A sum of squares for the Hubbard model on the complete bipartite graph of 3 + 3 sites

The operator cᵢσ removes an electron of spin σ, with nᵢσ = c†ᵢσcᵢσ and nᵢ = nᵢ↑ + nᵢ↓. Summing over both spins, over all sites and over the bonds 1–4, 1–5, 1–6, 2–4, 2–5, 2–6, 3–4, 3–5, 3–6, H = −Σ t(c†ᵢσcⱼσ + h.c.) + Σ U nᵢ↑nᵢ↓. There are N particles. Enclose the lowest eigenvalue E₀ for
  (a) t = 1 on 1–5, 2–4, 3–6 and 2 elsewhere; U = 4; N = 6
  (b) t = 3; U = 4; N = 7

Bounds are rounded outwards (lower ones down, upper ones up). Percentages come from the rounded numbers as printed.

(a) The aim is to write the energy as a constant plus squares A†A, whose means cannot be negative. H is unchanged by complex conjugation, ↑ ↔ ↓ and the site permutations (1 4 3 5 2 6) and (1 2)(4 5). Average the ground state over the group that these generate, and write ≃ between operators that then have equal means. Then H ≃ −48c†₁↑c₄↑ − 12c†₁↑c₅↑ + 24n₁↑n₁↓. Take
  A₁ = 3c₁↑ + 6c₂↑ + 3c₃↑ − 2c₄↑ − 8c₅↑ − 6c₆↑ − 3n₁↓c₁↑ + 9n₂↓c₂↑
    A₁†A₁ = 9n₁↑ + 36n₂↑ + 9n₃↑ + 4n₄↑ + 64n₅↑ + 36n₆↑ − 9n₁↑n₁↓ + 189n₂↑n₂↓ + (18c†₁↑c₂↑ + 9c†₁↑c₃↑ − 6c†₁↑c₄↑ − 24c†₁↑c₅↑ − 18c†₁↑c₆↑ + 18c†₂↑c₃↑ − 12c†₂↑c₄↑ − 48c†₂↑c₅↑ − 36c†₂↑c₆↑ − 6c†₃↑c₄↑ − 24c†₃↑c₅↑ − 18c†₃↑c₆↑ + 16c†₄↑c₅↑ + 12c†₄↑c₆↑ + 48c†₅↑c₆↑ − 18n₁↓c†₁↑c₂↑ − 9n₁↓c†₁↑c₃↑ + 6n₁↓c†₁↑c₄↑ + 24n₁↓c†₁↑c₅↑ + 18n₁↓c†₁↑c₆↑ + 27n₂↓c†₁↑c₂↑ + 27n₂↓c†₂↑c₃↑ − 18n₂↓c†₂↑c₄↑ − 72n₂↓c†₂↑c₅↑ − 54n₂↓c†₂↑c₆↑ − 27n₁↓n₂↓c†₁↑c₂↑ + h.c.) ≃ 158n₁↑ + 242c†₁↑c₂↑ − 276c†₁↑c₄↑ − 108c†₁↑c₅↑ + 180n₁↑n₁↓ + 54n₁↑c†₁↓c₂↓ − 204n₁↑c†₁↓c₄↓ + 12n₁↑c†₁↓c₅↓ − 54n₁↑n₂↑c†₁↓c₂↓
  A₂ = 2c†₁↑ + 6c†₂↑ + 8c†₃↑ + 3c†₄↑ + 15c†₅↑ − 9n₅↓c†₅↑ + 3n₆↓c†₆↑
    A₂†A₂ = 338 − 4n₁↑ − 36n₂↑ − 64n₃↑ − 9n₄↑ − 225n₅↑ − 189n₅↓ + 9n₆↓ + 189n₅↑n₅↓ − 9n₆↑n₆↓ − (12c†₁↑c₂↑ + 16c†₁↑c₃↑ + 6c†₁↑c₄↑ + 30c†₁↑c₅↑ + 48c†₂↑c₃↑ + 18c†₂↑c₄↑ + 90c†₂↑c₅↑ + 24c†₃↑c₄↑ + 120c†₃↑c₅↑ + 45c†₄↑c₅↑ − 18n₅↓c†₁↑c₅↑ − 54n₅↓c†₂↑c₅↑ − 72n₅↓c†₃↑c₅↑ − 27n₅↓c†₄↑c₅↑ + 6n₆↓c†₁↑c₆↑ + 18n₆↓c†₂↑c₆↑ + 24n₆↓c†₃↑c₆↑ + 9n₆↓c†₄↑c₆↑ + 45n₆↓c†₅↑c₆↑ − 27n₅↓n₆↓c†₅↑c₆↑ + h.c.) ≃ 338 − 518n₁↑ − 242c†₁↑c₂↑ − 480c†₁↑c₄↑ − 96c†₁↑c₅↑ + 180n₁↑n₁↓ − 54n₁↑c†₁↓c₂↓ + 204n₁↑c†₁↓c₄↓ − 12n₁↑c†₁↓c₅↓ + 54n₁↑n₂↑c†₁↓c₂↓
  (Σn − 6) ≃ −6 + 12n₁↑, whose mean is 0
Let W = A₁†A₁ + A₂†A₂ + 30(Σn − 6), and compare it with the energy term by term:
operator | coefficient in W | in 16H
c†₁↑c₄↑ | −276 − 480 = −756 | −768
c†₁↑c₅↑ | −108 − 96 = −204 | −192
n₁↑n₁↓ | 180 + 180 = 360 | 384
n₁↑ | 158 − 518 + 30·12 = 0 | 0
c†₁↑c₂↑ | 242 − 242 = 0 | 0
n₁↑c†₁↓c₂↓ | 54 − 54 = 0 | 0
n₁↑c†₁↓c₄↓ | −204 + 204 = 0 | 0
n₁↑c†₁↓c₅↓ | 12 − 12 = 0 | 0
n₁↑n₂↑c†₁↓c₂↓ | −54 + 54 = 0 | 0
1 | 338 + 30·(−6) = 158 | 0
So 16H ≃ W − 158 − 12c†₁↑c₄↑ + 12c†₁↑c₅↑ + 24n₁↑n₁↓. As ⟨W⟩ ≥ 0 and products of n's have means in [0, 1] and the other terms in [−½, ½], E₀ ≥ (−158 − 6 − 6)/16 = −85/8 = −10.625.

For an upper bound, fill the orthogonal orbitals (0, 1, −1, −1, 0, 1), (1, 1, 1, 1, 1, 1) and (−2, 1, 1, −1, 2, −1) with both spins. Then γᵢⱼ = ⟨c†ᵢcⱼ⟩ for one spin is the sum of vᵢvⱼ/|v|² over the orbitals v, so γ₁₁ = γ₂₂ = γ₃₃ = γ₄₄ = γ₅₅ = γ₆₆ = 1/2, γ₁₄ = γ₁₆ = γ₂₅ = γ₂₆ = γ₃₄ = γ₃₅ = 1/3, γ₁₅ = γ₂₄ = γ₃₆ = −1/6. By Wick's theorem, ⟨nᵢnⱼ⟩ = γᵢᵢγⱼⱼ − γᵢⱼ², without the last term for opposite spins, so ⟨n₁↑n₁↓⟩ = ⟨n₂↑n₂↓⟩ = ⟨n₃↑n₃↓⟩ = ⟨n₄↑n₄↓⟩ = ⟨n₅↑n₅↓⟩ = ⟨n₆↑n₆↓⟩ = 1/4. This gives −48·(1/3) − 12·(−1/6) = −14 from the hopping and 24·(1/4) = 6 from the interaction. So ⟨H⟩ = −8.

Hence −10.625 ≤ E₀ ≤ −8, a gap of 19% of the energy that the trial state gains by hopping (14). Numerically (uncertified) E₀ ≈ −9.1844, so the lower bound has 55% of the slack.

(b) H is unchanged by complex conjugation, ↑ ↔ ↓ and the site permutations (1 4 2 5 3 6) and (1 2). Average the ground state over the group that these generate, and write ≃ between operators that then have equal means. Then H ≃ −108c†₁↑c₄↑ + 24n₁↑n₁↓. Take
  A₁ = c₁↑ + c₂↑ + c₃↑ − c₄↑ − c₅↑ − c₆↑
    A₁†A₁ = n₁↑ + n₂↑ + n₃↑ + n₄↑ + n₅↑ + n₆↑ + (c†₁↑c₂↑ + c†₁↑c₃↑ − c†₁↑c₄↑ − c†₁↑c₅↑ − c†₁↑c₆↑ + c†₂↑c₃↑ − c†₂↑c₄↑ − c†₂↑c₅↑ − c†₂↑c₆↑ − c†₃↑c₄↑ − c†₃↑c₅↑ − c†₃↑c₆↑ + c†₄↑c₅↑ + c†₄↑c₆↑ + c†₅↑c₆↑ + h.c.) ≃ 6n₁↑ + 12c†₁↑c₂↑ − 18c†₁↑c₄↑
  A₂ = c†₁↑ + c†₂↑ + c†₃↑ + c†₄↑ + c†₅↑ + c†₆↑
    A₂†A₂ = 6 − n₁↑ − n₂↑ − n₃↑ − n₄↑ − n₅↑ − n₆↑ − (c†₁↑c₂↑ + c†₁↑c₃↑ + c†₁↑c₄↑ + c†₁↑c₅↑ + c†₁↑c₆↑ + c†₂↑c₃↑ + c†₂↑c₄↑ + c†₂↑c₅↑ + c†₂↑c₆↑ + c†₃↑c₄↑ + c†₃↑c₅↑ + c†₃↑c₆↑ + c†₄↑c₅↑ + c†₄↑c₆↑ + c†₅↑c₆↑ + h.c.) ≃ 6 − 6n₁↑ − 12c†₁↑c₂↑ − 18c†₁↑c₄↑
  A₃ = c†₅↑c†₅↓ (a Q condition, as squares of pairs c†c† are called)
    A₃†A₃ = 1 − n₅↑ − n₅↓ + n₅↑n₅↓ ≃ 1 − 2n₁↑ + n₁↑n₁↓
  (Σn − 7) ≃ −7 + 12n₁↑, whose mean is 0
Let W = 3A₁†A₁ + 3A₂†A₂ + 24A₃†A₃ + 4(Σn − 7):
operator | in W | in H
c†₁↑c₄↑ | 3·(−18) + 3·(−18) = −108 | −108
n₁↑n₁↓ | 24 | 24
n₁↑ | 3·6 + 3·(−6) + 24·(−2) + 4·12 = 0 | 0
c†₁↑c₂↑ | 3·12 + 3·(−12) = 0 | 0
1 | 3·6 + 24 + 4·(−7) = 14 | 0
So H ≃ W − 14. As ⟨W⟩ ≥ 0, E₀ ≥ −14.

For an upper bound, take the product (unnormalized; a ket lists its sites' occupations 0, ↑, ↓ or 2, and its own creation operators stand in the order of those sites, ↑ before ↓):
  2|2↑0⟩ + |20↑⟩ − 2|↑20⟩ − 4|↑↑↓⟩ + 2|↑↓↑⟩ − 2|↑02⟩ + 2|↓↑↑⟩ − |02↑⟩ + 2|0↑2⟩ on sites 1, 3 and 4, with ⟨c†₁↑c₄↑⟩ = ⟨c†₁↓c₄↓⟩ = ⟨c†₃↑c₄↑⟩ = ⟨c†₃↓c₄↓⟩ = 1/3, ⟨n₁↑n₁↓⟩ = ⟨n₃↑n₃↓⟩ = 5/42, ⟨n₄↑n₄↓⟩ = 4/21
  3|220⟩ − 5|2↑↓⟩ + 5|2↓↑⟩ + 3|202⟩ + 6|↑2↓⟩ + 6|↑↓2⟩ − 6|↓2↑⟩ − 6|↓↑2⟩ + 6|022⟩ on sites 2, 5 and 6, with ⟨c†₂↑c₅↑⟩ = ⟨c†₂↓c₅↓⟩ = ⟨c†₂↑c₆↑⟩ = ⟨c†₂↓c₆↓⟩ = 21/62, ⟨n₂↑n₂↓⟩ = 17/62, ⟨n₅↑n₅↓⟩ = ⟨n₆↑n₆↓⟩ = 117/248
The blocks are created one after another. Between two of them, hopping has mean 0, and densities are independent. This gives −24·(1/3) − 24·(21/62) = −500/31 from the hopping and 8·(5/42) + 4·(17/62) + 4·(4/21) + 8·(117/248) = 1429/217 from the interaction. So ⟨H⟩ = −2071/217 ≤ −9.5437.

Hence −14 ≤ E₀ ≤ −9.5437, a gap of 28% of the energy that the trial state gains by hopping (16.129). Numerically E₀ ≈ −11.6774, so the lower bound has 52% of the slack.